Weighted clusters for the spin-1/2 ring-exchange model on an eight-coordinated hexagonal net, J = (0.2, 1), K = 0.1

Spins 1/2 sit on an infinite eight-coordinated hexagonal net. Its 3D cell has three sites (A1 to A3), and A2(2,1,0) is A2 shifted by (2,1,0) cells. Each cell's twelve bonds form two symmetry classes:
class 1, J₁ = 0.2: A1–A2, A1–A2(2,1,0), A1–A3(0,0,1), A1–A3(1,−1,1), A2–A3, A2–A3(−1,−2,0) (making separate nets)
class 2, J₂ = 1: A1–A1(0,1,0), A1–A1(1,1,0), A2–A2(1,0,0), A2–A2(0,1,0), A3–A3(1,0,0), A3–A3(1,1,0) (making sheets)
H = Σ J Sᵢ·Sⱼ + K Σ R counts each bond once, with K = 0.1 and ħ = 1. Each cell has a term R on the rings A1–A1(0,1,0)–A2(0,1,0)–A2, A1–A1(0,1,0)–A2(2,2,0)–A2(2,1,0), A1–A1(1,1,0)–A3(1,1,1)–A3(0,0,1), A1–A1(1,1,0)–A3(2,0,1)–A3(1,−1,1), A2–A2(1,0,0)–A3(0,−2,0)–A3(−1,−2,0) and A2–A2(1,0,0)–A3(1,0,0)–A3. It is the cyclic permutation of the four spins plus its inverse. Bound the ground-state energy per site, e.

Bounds are rounded outwards (lower ones down, upper ones up). Unless stated otherwise, gaps and percentages come from the printed numbers.

Let c₁, c₂ be the means of ⟨S·S⟩ over each class and r that of ⟨R⟩ over the rings. Then e = 0.4 c₁ + 2c₂ + 0.2 r. One bond has S·S = −3/4, 1/4 at total spin 0, 1, with levels −0.15, 0.05 in class 1; −0.75, 0.25 in class 2. R lies between −2 and 2. Term by term, e ≥ −2 × 0.15 − 2 × 0.75 − 2 × 0.2 = −2.2000.

Any state bounds e from above. These repeat a unit along the given cell vectors, perhaps with commuting or disjoint gates on top, so that interval arithmetic can evaluate them on the infinite lattice.
optimized unit | repeated by | e ≤
twelve unentangled spins | (2,0,0) (0,2,0) (0,0,1) | −0.5 + 10⁻⁶
one 12-site cluster | (2,0,0) (1,0,−1) (0,2,0) | −0.5851
one 12-site cluster joined by three 4-site gates | (2,0,0) (1,0,−1) (0,2,0) | −0.6560

For Anderson's cluster bound, spread one cell's total couplings, 1.2 for c₁, 6 for c₂ and 0.6 for r, over the matching terms in a cluster, to make an operator W. Averaged over its symmetry copies, ⟨W⟩ = 3e in the ground state, so e ≥ λ/3 for its lowest eigenvalue λ. The weights can be tuned, and other terms added with weights that cancel over equivalent places, since neither changes that average. These are six of 49 clusters tried with tuned weights, each the best trade-off of bound and simplicity in its size range, except V, picked as a weaker contrast:
I, a square with two of its 24 neighbours: A1, A2, A2(0,1,0), A1(0,1,0), A2(−1,0,0), A1(1,1,0)
II, a square with four of its 24 neighbours: A1, A2, A2(0,1,0), A1(0,1,0), A1(−1,0,0), A2(1,1,0), A1(0,2,0), A2(0,2,0)
III, A1 with four of its eight neighbours and six further sites: A1, A1(0,1,0), A1(0,−1,0), A1(1,1,0), A1(−1,−1,0), A1(1,0,0), A1(−1,0,0), A2(1,0,0), A2(1,1,0), A3(1,0,1), A3(0,−1,1)
IV, a class-2 bond with eight of its 14 neighbours and three further sites: A1, A1(0,1,0), A1(−1,0,0), A1(1,1,0), A2(1,1,0), A1(−1,−1,0), A1(1,2,0), A2(0,1,0), A2(2,1,0), A2, A2(2,2,0), A2(1,0,0), A2(1,2,0)
V, A1 with four of its eight neighbours and eight further sites: A1, A1(0,1,0), A1(0,−1,0), A1(1,1,0), A1(−1,−1,0), A1(1,0,0), A1(−1,0,0), A1(1,2,0), A1(−1,−2,0), A2(1,0,0), A2(1,1,0), A3(1,0,1), A3(0,−1,1)
VI, a class-2 square with twelve of its 24 neighbours: A1, A1(0,1,0), A1(−1,0,0), A1(−1,−1,0), A2, A3(0,0,1), A2(1,1,0), A3(0,−1,1), A2(1,0,0), A2(0,1,0), A3(1,0,1), A3(−1,−1,1), A1(0,−1,0), A1(1,1,0), A1(−1,1,0), A1(−2,−1,0)

The table has certified lower bounds on e, with the number of free weights in brackets. The gap is from a row's best bound to the best trial state's energy, relative to 0.7060, that state's depth below the infinite-temperature energy 0.05.
cluster | sites | bonds by class | equal weights | tuned weights | added pair terms | added four-site terms | gap | seconds
I | 6 | 2+4 | −1.2277 | −1.1215 (2) | −1.0349 (3) | none free | 54% | <0.1
II | 8 | 4+6 | −1.0257 | −0.9704 (6) | −0.9224 (8) | −0.9183 (11) | 37% | 0.2
III | 11 | 8+10 | −0.9258 | −0.9075 (3) | −0.9022 (6) | −0.8967 (12) | 34% | 0.5
IV | 13 | 8+15 | −0.9282 | −0.8368 (11) | −0.8074 (29) | not run | 21% | 3
V | 13 | 8+14 | −0.9528 | −0.8982 (4) | −0.8849 (10) | not run | 32% | 0.9
VI | 16 | 12+16 | −0.9246 | −0.8193 (5) | −0.7974 (19) | not run | 20% | 22
On VI, tuned weights close 39% of the gap from −0.9246 and added pair terms 8.2%.

Number the sites of VI from 1 to 16. Each row's terms share its weight evenly.
for | terms | equal weight | mean in a ground state of that W | tuned weight
c₁ | 1–5, 1–6, 3–7, 3–8 | 0.4 | −0.051 | 0.85
c₁ | 2–10, 2–11, 4–9, 4–12 | 0.4 | −0.067 | −0.03
c₁ | 5–16, 6–15, 7–14, 8–13 | 0.4 | 0.015 | 0.38
c₂ | 1–2, 1–4, 2–3, 3–4 | 1.5 | −0.272 | 3.11
c₂ | 1–13, 1–14, 3–15, 3–16 | 1.5 | −0.383 | 2.38
c₂ | 5–9, 6–11, 7–10, 8–12 | 1.5 | −0.509 | 0.1
c₂ | 5–10, 6–12, 7–9, 8–11 | 1.5 | −0.410 | 0.41
r | 1–2–10–5, 3–2–11–8, 4–1–6–12, 4–3–7–9 | 0.6 | −0.619 | 0.6
Equal weights let c₂ be −0.509 on 5–9 but −0.272 on the equivalent 1–2. Tuning gives these two terms the weights 0.025 and 0.78, and both means become −0.320 in a mixture of the tuned W's lowest states. For total Sᶻ = 0, 1, 2, 3, 4, W's lowest levels are −2.4587, −2.4579, −2.4579, −2.4394, −2.3983, and no other sector goes below the least of them. With these rounded weights, interval Cholesky factorization proves W ≥ −2.4588, so e ≥ −0.8196. The table's −0.8193 comes from a separate certificate, with the weights tuned to seven decimals.

That optimum still tells apart operators that the lattice makes equivalent. Added terms equalize the sets (a), (b) and (c) in turn, each the best of up to four tried, using eight of the 14 further free weights.
set | added terms | mean just before its turn | weight
(a) | S·S on 2–4 | 0.163 | −0.15
(a) | S·S on 9–10, 11–12 | 0.151 | −0.3
(a) | S·S on 13–14, 15–16 | 0.241 | 0.45
(b) | S·S on 1–7, 1–8, 3–5, 3–6 | −0.012 | −0.08
(b) | S·S on 1–9, 1–11, 3–10, 3–12 | 0.067 | 0.02
(b) | S·S on 2–6, 2–7, 4–5, 4–8 | 0.051 | 0.24
(b) | S·S on 9–13, 10–15, 11–14, 12–16 | −0.102 | −0.18
(c) | S·S on 1–10, 1–12, 3–9, 3–11 | 0.053 | 0.17
(c) | S·S on 2–5, 2–8, 4–6, 4–7 | 0.044 | 0.06
(c) | S·S on 5–13, 6–14, 7–15, 8–16 | 0.025 | −0.01
(c) | S·S on 9–14, 10–16, 11–13, 12–15 | −0.065 | −0.22
The eight earlier weights are now 0.8, 0.34, 0.06, 3.06, 2.48, 0.11, 0.35, 0.6. With this rounding, W ≥ −2.4044, so e ≥ −0.8015, a gain of 0.0181. With unrounded weights, the three steps bring 32%, 45% and 23% of the gain. The table's −0.7974 comes from a separate certificate, with all 19 free weights tuned to seven decimals.

The best lower bound is the table's entry for VI with added pair terms, whose certificate isn't printed. So −0.7974 ≤ e ≤ −0.6560, which is 0.1560 to 0.2974 below the unentangled state's −0.5.
uncertified mean | optimum of cluster VI | best trial state | difference × coefficient in e
c₁ | −0.0677 | −0.0039 | 0.0255
c₂ | −0.3142 | −0.3285 | −0.0286
r | −0.7092 | 0.0123 | 0.1443
The last column adds up to 0.1412, which differs from cluster VI's gap of 0.1414 owing to rounding.

Retuning cluster IV, without added terms, at other values of K gives these bounds, beside its uncertified means:
K | e ≥ | c₁ | c₂ | r
−0.5 | −1.9888 | −0.03 | −0.14 | 1.69
−0.3 | −1.3344 | −0.07 | −0.19 | 1.53
−0.1 | −0.8724 | −0.14 | −0.34 | 0.70
0.3 | −1.3039 | −0.15 | −0.20 | −1.39
0.5 | −1.8754 | −0.16 | −0.18 | −1.45
0.9 | −3.0534 | −0.15 | −0.15 | −1.50
Used as a trial state at another K, the original ground state has energy e + (2r)(K − 0.1), which can't be below that row's bound. Since e ≤ −0.6560, K = 0.9 gives r ≥ (−3.0534 + 0.6560)/1.6 ≥ −1.499 and K = −0.1 gives r ≤ (−0.8724 + 0.6560)/(−0.4) ≤ 0.541.